Lowest level of a polyomino of 15 squares with free, repulsive and attractive walls

· · · A B C · ·
· D E F G H I J
K L M N · · · ·
· · · O · · · ·

In the union of these 15 unit squares, a particle has the energy ∫|∇ψ|² + ∮αψ², so that ∂ψ/∂n + αψ = 0 on the boundary. Here α = −0.5 along the left of K; α = 0.5 along the top of K, the bottom of O and the top of IJ; and α = 0 (free, or Neumann) on every other wall. Bound the lowest eigenvalue λ, in the continuum, and decide its sign. How does λ respond to a change of one wall?

Bounds are rounded outwards (lower ones down, upper ones up). Gaps come from the printed numbers.

A constant ψ gives λ ≤ (0.5×4 − 0.5×1)/15 = 1/10. Along a straight run of squares, the energy per unit probability is at least the lowest level of an interval with the same length and end coefficients.

direction | runs | length | α at the ends | level ≥
along x | ABC | 3 | 0, 0 | 0
along x | DEFGHIJ | 7 | 0, 0 | 0
along x | KLMN | 4 | −0.5, 0 | −0.2667
along x | O | 1 | 0, 0 | 0
along y | AFNO | 4 | 0, 0.5 | 0.0724
along y | BG, CH, DL, EM | 2 | 0, 0 | 0
along y | I, J, K | 1 | 0, 0.5 | 0.4267

No square's two runs are cheaper than L's, so slicing gives λ ≥ −0.2667.

From above, try a piecewise bilinear ψ with these corner values:

 ·  ·  ·  6  6  5  5  ·  ·
 ·  8  8  7  6  5  4  2  2
13  9  8  7  6  5  4  3  2
16 11  8  6  6  ·  ·  ·  ·
 ·  ·  ·  4  4  ·  ·  ·  ·

Summed over A to O, ∫|∇ψ|² = (4 + 6 + 4 + 4 + 6 + 6 + 6 + 6 + 16 + 4 + 160 + 34 + 16 + 4 + 24)/6 = 50 and ∫ψ² = (1408 + 1092 + 814 + 2452 + 2028 + 1524 + 1092 + 732 + 388 + 184 + 5482 + 2932 + 1900 + 1408 + 912)/36 = 2029/3. The integral of ψ² is 211 where α = −0.5 and 455/3 where α = 0.5. So λ ≤ 61/2029 ≤ 0.03007.

Hersch's method gives each shared edge its own number p, and adds p∫ψ² over that edge to the energy on one side and −p∫ψ² on the other, which changes nothing in total. Each square then separates into intervals with these Robin coefficients at their ends (α at walls), and λ is at least the lowest square's level. The table gives each interval's two coefficients and its ground state, with rounded constants and coordinates measured within the square, and adds up the exact levels, each rounded down.

square | x ends: ground state | y ends: ground state | level ≥
A | (0, 0.118): cos(0.337x) | (−0.095, 0): cosh(0.313(1−y)) | 0.1135 − 0.0981 = 0.0154
B | (−0.118, 0.147): cos(0.107x + 0.83) | (0.004, 0): cos(0.0632(1−y)) | 0.0115 + 0.0039 = 0.0154
C | (−0.147, 0): cosh(0.393(1−x)) | (0.18, 0): cos(0.412(1−y)) | −0.1545 + 0.1697 = 0.0152
D | (0, 0.15): cos(0.378x) | (−0.122, 0): cosh(0.357(1−y)) | 0.1427 − 0.1272 = 0.0155
E | (−0.15, 0.194): sin(0.121(1−x) + 0.56) | (0.001, 0): cos(0.0316(1−y)) | 0.0146 + 0.0009 = 0.0155
F | (−0.194, 0.154): cosh(0.266(1−x) + 0.66) | (−0.006, 0.095): cos(0.293y + 0.020) | −0.0709 + 0.0858 = 0.0149
G | (−0.154, 0.206): cos(0.141x + 0.83) | (0, −0.004): cosh(0.0633y) | 0.0199 − 0.0041 = 0.0158
H | (−0.206, 0.55): cos(0.455x + 0.43) | (0, −0.18): cosh(0.437y) | 0.2066 − 0.1914 = 0.0152
I | (−0.55, 0.363): cosh(0.642(1−x) + 0.64) | (0, 0.5): cos(0.653y) | −0.4117 + 0.4267 = 0.0150
J | (−0.363, 0): cosh(0.641(1−x)) | (0, 0.5): cos(0.653y) | −0.4115 + 0.4267 = 0.0152
K | (−0.5, 0.245): cosh(0.642(1−x) + 0.40) | (0, 0.5): cos(0.653y) | −0.4116 + 0.4267 = 0.0151
L | (−0.245, 0.192): cosh(0.319(1−x) + 0.70) | (0, 0.122): cos(0.342y) | −0.1019 + 0.1171 = 0.0152
M | (−0.192, 0.258): sin(0.127(1−x) + 0.46) | (0, −0.001): cosh(0.0316y) | 0.0161 − 0.0011 = 0.0150
N | (−0.258, 0): cosh(0.531(1−x)) | (0.322, 0.006): cos(0.545y − 0.53) | −0.2818 + 0.2968 = 0.0150
O | (0, 0): 1 | (0.5, −0.322): sin(0.127y + 0.25) | 0.0160

Hence λ ≥ 0.0149, set by F. Subdividing tightens this. Each row below uses the optimal p on its grid for the lower bound, and Rayleigh–Ritz with piecewise biquadratic functions for the upper one. The best trial state's kinetic energy is 0.0889. Graded parts grow as 1:3:5:… from both ends.

parts per side | numbers p | functions | lower | upper | gap/kinetic energy | time
1 | 18 | 85 | 0.0153 | 0.0185 | 3.6% | 7 ms
2 equal | 96 | 289 | 0.0168 | 0.0182 | 1.6% | 20 ms
4 graded | 432 | 1057 | 0.01759 | 0.01796 | 0.42% | 50 ms
8 graded | 1824 | 4033 | 0.017831 | 0.017928 | 0.11% | 0.2 s
16 graded | 7488 | 15745 | 0.017897 | 0.017923 | 0.029% | 1.0 s

The attraction is too weak to pull λ below zero, which the printed certificate is the first to prove.

With a single wall changed, the same two methods give these enclosures of λ, for seven of the 14 walls.

wall | α | lower | upper
left of K | −0.5 → 0 | 0.08107 | 0.08114
top of K | 0.5 → 0 | −0.1464 | −0.1462
bottom of O | 0.5 → 0 | −0.002120 | −0.002084
top of IJ | 0.5 → 0 | −0.001582 | −0.001562
top of ABC | 0 → ∞ | 0.06985 | 0.06996
right of C | 0 → ∞ | 0.04071 | 0.04095
left of O | 0 → ∞ | 0.0668 | 0.0698